Limits on short-range order in an alloy on the rectangular lattice

The infinite rectangular lattice consists of the integer points (x, y), with metric R² = x² + 2y². A fraction θ of the sites hold solute atoms (n = 1), and the rest host atoms (n = 0). Each symmetry class of pairs has a mean P = ⟨nᵢnⱼ⟩ and a Warren–Cowley parameter α = (P − θ²)/(θ − θ²).

class | R² | example | pairs per site
1 | 1 | (0,0) to (1,0) | 1
2 | 2 | (0,0) to (0,1) | 1
3 | 3 | (0,0) to (1,1) | 2
6 | 8 | (0,0) to (0,2) | 1

Bound α₆ from both sides, over all arrangements with (θ, α₁, α₂, α₃) = (1/3, 0.6, −0.05, −0.2), (1/2, −0.7, 0.4, −0.2), (1/2, −0.75, −1, 0.75), (2/5, 0.8, 0.35, 0.35), (2/5, 0, −0.1, −0.5), (1/4, −0.25, 0.8, −0.3) or (1/3, 0.3, −0.5, −0.5).

An inequality that holds in every state of a small cluster can be averaged over all the cluster's symmetry images. That makes it a linear constraint on the moments (θ, P₁, P₂, P₃, P₆) in any configuration, periodic or not. Below, a, b, c, … are the values on a cluster's sites, in order, and brackets give the classes of their pairs. Coexisting domains of periodic structures attain any weighted mean of their moments.

For (1/3, 0.6, −0.05, −0.2), P = (1 + 2α)/9.
Trivially P₁ ≥ 0, so α₁ ≥ −1/2. Let I be solute atoms only where 3x + y ≡ 0, 1 mod 6 (6-site cell), with moments (1/3, 0, 1/6, 0, 0). Pure I attains it.
On the pair a (0,0), b (1,0) [in class 1], L₁ = ⟨b(1−a)⟩ = θ − P₁ ≥ 0.
P₁ = θ − L₁ ≤ 1/3, so α₁ ≤ 1. Let II be the pure host, with moments (0, 0, 0, 0, 0). Let III be the pure solute, with moments (1, 1, 1, 1, 1). The mixture (2/3) II + (1/3) III attains it.

Now fix α₁ = 0.6, so that P₁ = 11/45.
Trivially P₂ ≥ 0, so α₂ ≥ −1/2. Let IV be solute atoms only where 3x + 5y ≡ 0, 2, 4, 6, 8 mod 15 (15-site cell), with moments (1/3, 0, 0, 1/6, 0). Let V be solute atoms only where y ≡ 0 mod 2 (2-site cell), with moments (1/2, 1/2, 0, 0, 1/2). The mixture (11/45) II + (4/15) IV + (22/45) V attains it.
On (0,0), (0,1) [in class 2], L₂ = ⟨b(1−a)⟩ = θ − P₂ ≥ 0.
P₂ = θ − L₂ ≤ 1/3, so α₂ ≤ 1. Let VI be solute atoms only where x ≡ 0 mod 2 (2-site cell), with moments (1/2, 0, 1/2, 0, 1/2). The mixture (26/45) II + (8/45) VI + (11/45) III attains it.

Now fix α₂ = −0.05, so that P₁ = 11/45 and P₂ = 1/10.
On the right triangle a (0,0), b (1,0), c (0,1) [ab in class 1; ac in 2; bc in 3], the integer N = b+c−a has ⟨N⟩ = θ and ⟨N²⟩ = 3θ − 2P₁ − 2P₂ + 2P₃, so N(N−1) ≥ 0 gives L₃ = θ − P₁ − P₂ + P₃ ≥ 0.
P₃ = P₁ + P₂ + L₃ − θ ≥ 1/90, so α₃ ≥ −9/20. The mixture (31/90) II + (8/45) VI + (7/15) V + (1/90) III attains it.
On the sites of L₃, (a−b+c)(a−b+c−1) ≥ 0 gives L₄ = θ − P₁ + P₂ − P₃ ≥ 0.
P₃ = θ − P₁ + P₂ − L₄ ≤ 17/90, so α₃ ≤ 7/20. Let VII be solute atoms only where x + y ≡ 0 mod 2 (2-site cell), with moments (1/2, 0, 0, 1/2, 1/2). The mixture (13/30) II + (8/45) VII + (13/45) V + (1/10) III attains it.

Now fix α₃ = −0.2, so that P₁ = 11/45, P₂ = 1/10 and P₃ = 1/15.
Trivially P₆ ≥ 0, so α₆ ≥ −1/2. Let VIII be solute atoms only where y ≡ 0 mod 3 (3-site cell), with moments (1/3, 1/3, 0, 0, 0). Let IX be solute atoms only where y ≡ 0, 1 mod 4 (4-site cell), with moments (1/2, 1/2, 1/4, 1/4, 0). The mixture (11/90) II + (1/30) IV + (7/30) I + (11/30) VIII + (11/45) IX attains it.
On (0,0), (0,2) [in class 6], L₅ = ⟨b(1−a)⟩ = θ − P₆ ≥ 0.
P₆ = θ − L₅ ≤ 1/3, so α₆ ≤ 1. The mixture (67/180) II + (1/18) VII + (11/90) VI + (37/90) V + (7/180) III attains it. These bounds on α₆ span 100% of a lone pair's range, −1/2 to 1.

For (1/2, −0.7, 0.4, −0.2), P = (1 + α)/4, so P₁ = 3/40, P₂ = 7/20 and P₃ = 1/5.
On (0,0), (0,1), (0,2) [ab, bc in 2; ac in 6], (a−b+c)(a−b+c−1) ≥ 0 gives L₆ = θ − 2P₂ + P₆ ≥ 0.
P₆ = 2P₂ + L₆ − θ ≥ 1/5, so α₆ ≥ −1/5. Let X be solute atoms only where 2x + y ≡ 0, 1 mod 4 (4-site cell), with moments (1/2, 0, 1/4, 1/4, 0). The mixture (1/20) II + (11/20) X + (3/10) VI + (1/20) IX + (1/20) III attains it.
P₆ = θ − L₅ ≤ 1/2, so α₆ ≤ 1. The mixture (1/16) II + (11/40) VII + (23/40) VI + (1/40) V + (1/16) III attains it. These bounds on α₆ span 60% of a lone pair's range, −1 to 1.

For (1/2, −0.75, −1, 0.75), P = (1 + α)/4, so P₁ = 1/16, P₂ = 0 and P₃ = 7/16.
On the sites of L₆, (a+b+c−1)(a+b+c−2) ≥ 0 gives L₇ = 1 − 3θ + 2P₂ + P₆ ≥ 0.
P₆ = 3θ + L₇ − 1 − 2P₂ ≥ 1/2, so α₆ ≥ 1. The mixture (7/8) VII + (1/8) V attains it.
P₆ = θ − L₅ ≤ 1/2, so α₆ ≤ 1. The mixture (7/8) VII + (1/8) V attains it. That forces α₆ = 1.

For (2/5, 0.8, 0.35, 0.35), P = (4 + 6α)/25, so P₁ = 44/125, P₂ = 61/250 and P₃ = 61/250.
P₆ = 2P₂ + L₆ − θ ≥ 11/125, so α₆ ≥ −3/10. The mixture (36/125) II + (12/125) X + (66/125) IX + (11/125) III attains it.
P₆ = θ − L₅ ≤ 2/5, so α₆ ≤ 1. The mixture (21/50) II + (6/125) VII + (6/125) VI + (33/125) V + (11/50) III attains it. These bounds on α₆ span 78% of a lone pair's range, −2/3 to 1.

For (2/5, 0, −0.1, −0.5), P = (4 + 6α)/25, so P₁ = 4/25, P₂ = 17/125 and P₃ = 1/25.
On (0,0), (1,1), (0,2) [ab, bc in 3; ac in 6], (a+b+c−1)(a+b+c−2) ≥ 0 gives L₈ = 1 − 3θ + 2P₃ + P₆ ≥ 0.
P₆ = 3θ + L₈ − 1 − 2P₃ ≥ 3/25, so α₆ ≥ −1/6. The mixture (72/125) I + (3/125) VIII + (12/125) X + (6/25) V + (8/125) IX attains it.
P₆ = θ − L₅ ≤ 2/5, so α₆ ≤ 1. Let XI be solute atoms only at (0,0), with periods (2,0), (0,2) (4-site cell), with moments (1/4, 0, 0, 0, 1/4). The mixture (9/125) II + (32/125) XI + (2/25) VII + (34/125) VI + (8/25) V attains it. These bounds on α₆ span 70% of a lone pair's range, −2/3 to 1.

For (1/4, −0.25, 0.8, −0.3), P = (1 + 3α)/16, so P₁ = 1/64, P₂ = 17/80 and P₃ = 1/160.
On a (0,−1), b (0,0), c (1,0), d (0,1) [bc in 1; ab, bd in 2; ac, cd in 3; ad in 6], N = a−b+c+d has ⟨N⟩ = 2θ and ⟨N²⟩ = 4θ − 2P₁ − 4P₂ + 4P₃ + 2P₆, so N(N−1) ≥ 0 gives L₉ = θ − P₁ − 2P₂ + 2P₃ + P₆ ≥ 0.
P₆ = P₁ + 2P₂ + L₉ − θ − 2P₃ ≥ 57/320, so α₆ ≥ 37/60. The mixture (141/320) II + (27/160) I + (3/320) VIII + (57/160) VI + (1/40) IX attains it.
P₆ = θ − L₅ ≤ 1/4, so α₆ ≤ 1. The mixture (15/32) II + (1/16) XI + (1/80) VII + (17/40) VI + (1/32) V attains it. These bounds on α₆ span 29% of a lone pair's range, −1/3 to 1. They rule out α₆ = 0.

For (1/3, 0.3, −0.5, −0.5), P = (1 + 2α)/9, so P₁ = 8/45, P₂ = 0 and P₃ = 0.
On the sites of L₉, N = a+b+c+d has ⟨N⟩ = 4θ and ⟨N²⟩ = 4θ + 2P₁ + 4P₂ + 4P₃ + 2P₆, so (N−1)(N−2) ≥ 0 gives L₁₀ = 1 − 4θ + P₁ + 2P₂ + 2P₃ + P₆ ≥ 0.
P₆ = 4θ + L₁₀ − 1 − P₁ − 2P₂ − 2P₃ ≥ 7/45, so α₆ ≥ 1/5. Let XII be solute atoms only where 2x + y ≡ 0 mod 4 (4-site cell), with moments (1/4, 0, 0, 0, 0). The mixture (28/45) XII + (1/15) VIII + (14/45) V attains it.
P₆ = θ − L₅ ≤ 1/3, so α₆ ≤ 1. The mixture (1/45) II + (28/45) XI + (16/45) V attains it. These bounds on α₆ span 53% of a lone pair's range, −1/2 to 1. They rule out α₆ = 0.

The searches whose results were kept took 0.02 s, with candidate clusters and inequalities already listed.